Where Temple's bound loses for ¹Σg⁺, ³Σu⁺ and ¹Σu⁺ in Li₂H₂⁶⁺ (line, R = 0.8 bohr)

Two electrons move in the continuum around fixed nuclei: H(1), Li(1), Li(2) and H(2) lie on a line in that order, with spacing R, where R = 0.8. In atomic units Ĥ = h₁ + h₂ + 1/r₁₂, with h = −∇²/2 − 1/r_H(1) − 3/r_Li(1) − 3/r_Li(2) − 1/r_H(2). Energies omit the nuclear repulsion, 2·3/0.8 + 9/0.8 + 2·3/1.6 + 1/2.4 ≈ 22.917. The point group is D∞h, of whose rotations about the z axis only multiples of 45° are used to sort the states. In each of the sectors ¹Σg⁺ (totally symmetric), ³Σu⁺ (transforming like z) and ¹Σu⁺, the levels are E₀ ≤ E₁ ≤ …, with each multiplet counted once. How is a trial function's residual spread over kinetic energy, and what does weighting it gain?

Bounds are rounded outwards (lower ones and ρ down, upper ones up), and gaps and percentages come from the printed numbers. Gaps, w and w·m are rounded up, and shares of ‖r‖² down.

Certified lower bounds on the levels of h include −10.897 (1σg), −8.218 (1σu), −4.827 (2σg), −3.917 (2σu) and −2.290 (3σu). Their sums bound the levels of Ĥ, as the repulsion is positive. Bazley's projection, 1/r₁₂ ≥ (Q r₁₂ Q)⁻¹ with Q spanned by the pairs of 36 orbitals, restores part of it:

sector | some low configurations without repulsion | Bazley's E₀ ≥ | Bazley's E₁ ≥
¹Σg⁺ | (1σg)² −21.794, (1σu)² −16.436, 1σg 2σg −15.724 | −20.212 | −15.154
³Σu⁺ | 1σg 1σu −19.115, 1σg 2σu −14.814, 1σg 3σu −13.187 | −18.081 | −14.103
¹Σu⁺ | 1σg 1σu −19.115, 1σg 2σu −14.814, 1σg 3σu −13.187 | −17.384 | −14.016

For a normalized ψ of K symmetrized correlated Gaussians, λ = ⟨Ĥ⟩ is an upper bound and r = (Ĥ − λ)ψ is the residual. If λ < ρ ≤ E₁, then (Ĥ − E₀)(Ĥ − ρ) ≥ 0, which gives Temple's E₀ ≥ λ − ‖r‖²/(ρ − λ). Even with half its kinetic energy, h is certified to stay above −15.9. So with T the electrons' kinetic energy and any s > 0, Ĥ + c ≥ (T + s)/2 for c = 31.8 + s/2. Dividing the product by Ĥ + c discounts the residual's short wavelengths, and gives the weighted bound E₀ ≥ λ − μ(ρ + c)/(ρ − λ) for a certified μ ≥ 2⟨r|(T + s)⁻¹|r⟩. Both norms are rounded up far enough to cover the rounding of λ.

Both norms come from m(t) = ⟨r|exp(−tT)|r⟩, in which kinetic energies above about 1/t are damped: ‖r‖² = m(0), and μ must be at least 2∫exp(−st)m(t)dt over t > 0. That integrand is convex, so trapezoids overestimate it, and any μ ≥ Σ w·m will do. The weight w is exp(−st) times the lengths of the intervals beside t, with 2/s for the unbounded one. Each sector's first table has m for several bases, and that sum for the largest, all rounded up. Its second compares some smaller bases' gaps with their error, estimated by the height δ of their λ above the best one.

¹Σg⁺ has ρ = −15.154, s = 5 and c = 34.3:

t | m, K = 16 | m, K = 64 | m, K = 256 | w | w·m
0 | 12.1 | 1.93 | 0.355 | 2.00×10⁻⁷ | 7.10×10⁻⁸
2×10⁻⁷ | not computed | not computed | 0.0332 | 1.00×10⁻⁶ | 3.32×10⁻⁸
1×10⁻⁶ | not computed | not computed | 0.00732 | 4.80×10⁻⁶ | 3.52×10⁻⁸
5×10⁻⁶ | not computed | 0.280 | 0.00196 | 1.90×10⁻⁵ | 3.73×10⁻⁸
2×10⁻⁵ | not computed | 0.107 | 0.000684 | 9.50×10⁻⁵ | 6.50×10⁻⁸
0.0001 | 2.89 | 0.0333 | 0.000219 | 0.000480 | 1.06×10⁻⁷
0.0005 | 0.834 | 0.0107 | 8.03×10⁻⁵ | 0.00190 | 1.53×10⁻⁷
0.002 | 0.287 | 0.00356 | 3.05×10⁻⁵ | 0.00941 | 2.88×10⁻⁷
0.01 | 0.0766 | 0.000774 | 5.89×10⁻⁶ | 0.0457 | 2.70×10⁻⁷
0.05 | 0.0131 | 8.61×10⁻⁵ | 5.67×10⁻⁷ | 0.148 | 8.40×10⁻⁸
0.2 | 0.00169 | 1.06×10⁻⁵ | 4.35×10⁻⁸ | 0.203 | 8.84×10⁻⁹

The sum is at most 1.16×10⁻⁶. With μ = 1.16×10⁻⁶ and λ = −20.11040417 the gap is 1.16×10⁻⁶·19.146/4.95640417 ≤ 0.00000449, against Temple's 0.355/4.95640417 ≤ 0.0717. So E₀ ∈ [−20.11040866, −20.11040417].

K | λ | δ | ‖r‖² | μ | Temple gap/δ | weighted gap/δ
4 | −20.019 | 0.0914 | 33.3 | 0.194 | 75 | 8.4
8 | −20.086 | 0.0244 | 20.9 | 0.0569 | 174 | 9.1
16 | −20.1053 | 0.00510 | 12.1 | 0.0127 | 479 | 9.6
32 | −20.10983 | 0.000574 | 4.47 | 0.00154 | 1571 | 10
64 | −20.110353 | 5.12×10⁻⁵ | 1.93 | 0.000146 | 7605 | 11

³Σu⁺ has ρ = −14.103, s = 10 and c = 36.8:

t | m, K = 16 | m, K = 64 | m, K = 256 | w | w·m
0 | 10.8 | 1.74 | 0.349 | 2.00×10⁻⁷ | 6.98×10⁻⁸
2×10⁻⁷ | not computed | not computed | 0.0291 | 1.00×10⁻⁶ | 2.91×10⁻⁸
1×10⁻⁶ | not computed | not computed | 0.00617 | 4.80×10⁻⁶ | 2.97×10⁻⁸
5×10⁻⁶ | not computed | 0.225 | 0.00187 | 1.90×10⁻⁵ | 3.56×10⁻⁸
2×10⁻⁵ | not computed | 0.102 | 0.000858 | 9.50×10⁻⁵ | 8.16×10⁻⁸
0.0001 | 2.11 | 0.0325 | 0.000321 | 0.000480 | 1.55×10⁻⁷
0.0005 | 0.781 | 0.0101 | 0.000128 | 0.00190 | 2.44×10⁻⁷
0.002 | 0.300 | 0.00373 | 4.99×10⁻⁵ | 0.00932 | 4.66×10⁻⁷
0.01 | 0.0718 | 0.000877 | 1.06×10⁻⁵ | 0.0435 | 4.62×10⁻⁷
0.05 | 0.00942 | 8.66×10⁻⁵ | 9.43×10⁻⁷ | 0.116 | 1.10×10⁻⁷
0.2 | 0.000965 | 8.98×10⁻⁶ | 6.75×10⁻⁸ | 0.0474 | 3.20×10⁻⁹

The sum is at most 1.69×10⁻⁶. With μ = 1.69×10⁻⁶ and λ = −18.05531820 the gap is 1.69×10⁻⁶·22.697/3.95231820 ≤ 0.00000971, against Temple's 0.349/3.95231820 ≤ 0.0884. So E₀ ∈ [−18.05532791, −18.05531820].

K | λ | δ | ‖r‖² | μ | Temple gap/δ | weighted gap/δ
4 | −17.955 | 0.100 | 33.1 | 0.181 | 86 | 11
8 | −18.031 | 0.0243 | 23.4 | 0.0506 | 245 | 12
16 | −18.0507 | 0.00462 | 10.8 | 0.0107 | 592 | 13
32 | −18.05471 | 0.000608 | 5.59 | 0.00149 | 2327 | 14
64 | −18.055264 | 5.42×10⁻⁵ | 1.74 | 0.000141 | 8123 | 15

¹Σu⁺ has ρ = −14.016, s = 10 and c = 36.8:

t | m, K = 16 | m, K = 64 | m, K = 256 | w | w·m
0 | 10.7 | 2.13 | 0.369 | 1.00×10⁻⁶ | 3.69×10⁻⁷
1×10⁻⁶ | not computed | not computed | 0.0111 | 5.00×10⁻⁶ | 5.55×10⁻⁸
5×10⁻⁶ | not computed | 0.441 | 0.00339 | 1.90×10⁻⁵ | 6.45×10⁻⁸
2×10⁻⁵ | not computed | 0.194 | 0.00147 | 9.50×10⁻⁵ | 1.40×10⁻⁷
0.0001 | 2.73 | 0.0645 | 0.000504 | 0.000480 | 2.42×10⁻⁷
0.0005 | 1.11 | 0.0202 | 0.000173 | 0.00190 | 3.29×10⁻⁷
0.002 | 0.484 | 0.00706 | 6.68×10⁻⁵ | 0.00932 | 6.23×10⁻⁷
0.01 | 0.148 | 0.00151 | 1.61×10⁻⁵ | 0.0435 | 7.01×10⁻⁷
0.05 | 0.0197 | 0.000174 | 1.75×10⁻⁶ | 0.116 | 2.03×10⁻⁷
0.2 | 0.00147 | 1.55×10⁻⁵ | 1.25×10⁻⁷ | 0.0474 | 5.93×10⁻⁹

The sum is at most 2.74×10⁻⁶. With μ = 2.74×10⁻⁶ and λ = −17.2194385 the gap is 2.74×10⁻⁶·22.784/3.2034385 ≤ 0.0000195, against Temple's 0.369/3.2034385 ≤ 0.116. So E₀ ∈ [−17.2194580, −17.2194385].

K | λ | δ | ‖r‖² | μ | Temple gap/δ | weighted gap/δ
2 | −16.897 | 0.322 | 46.4 | 0.521 | 50 | 13
4 | −17.098 | 0.121 | 32.6 | 0.210 | 87 | 13
8 | −17.180 | 0.0394 | 19.2 | 0.0821 | 154 | 15
32 | −17.2184 | 0.00104 | 5.61 | 0.00246 | 1684 | 17
64 | −17.21933 | 0.000109 | 2.13 | 0.000260 | 6100 | 17

At most 2.72 m(t) of ‖r‖² can lie at kinetic energies T < 1/t, so the rest lies higher. That share is shown for the largest basis, using a lower bound on its ‖r‖². The table also gives the factors by which the error and the two norms fall as K grows, and the enclosure's width relative to the ionization energy (the ion's ground energy, from a separate trial function, less this level's upper bound: −10.896 + 20.110 = 9.214 for ¹Σg⁺, −10.896 + 18.055 = 7.159 for ³Σu⁺, −10.896 + 17.219 = 6.323 for ¹Σu⁺).

sector | share of ‖r‖² | K | δ falls by | μ by | ‖r‖² by | width | seconds for the largest basis
¹Σg⁺ | 1 − 2.72·0.0332/0.352 ≥ 74% at T > 5000000 | 16 → 64 | 100 | 87 | 6.3 | 0.000049% | 73
³Σu⁺ | 1 − 2.72·0.0291/0.347 ≥ 77% at T > 5000000 | 16 → 64 | 85 | 76 | 6.2 | 0.00014% | 78
¹Σu⁺ | 1 − 2.72·0.0111/0.367 ≥ 91% at T > 1000000 | 8 → 64 | 361 | 316 | 9.0 | 0.00031% | 73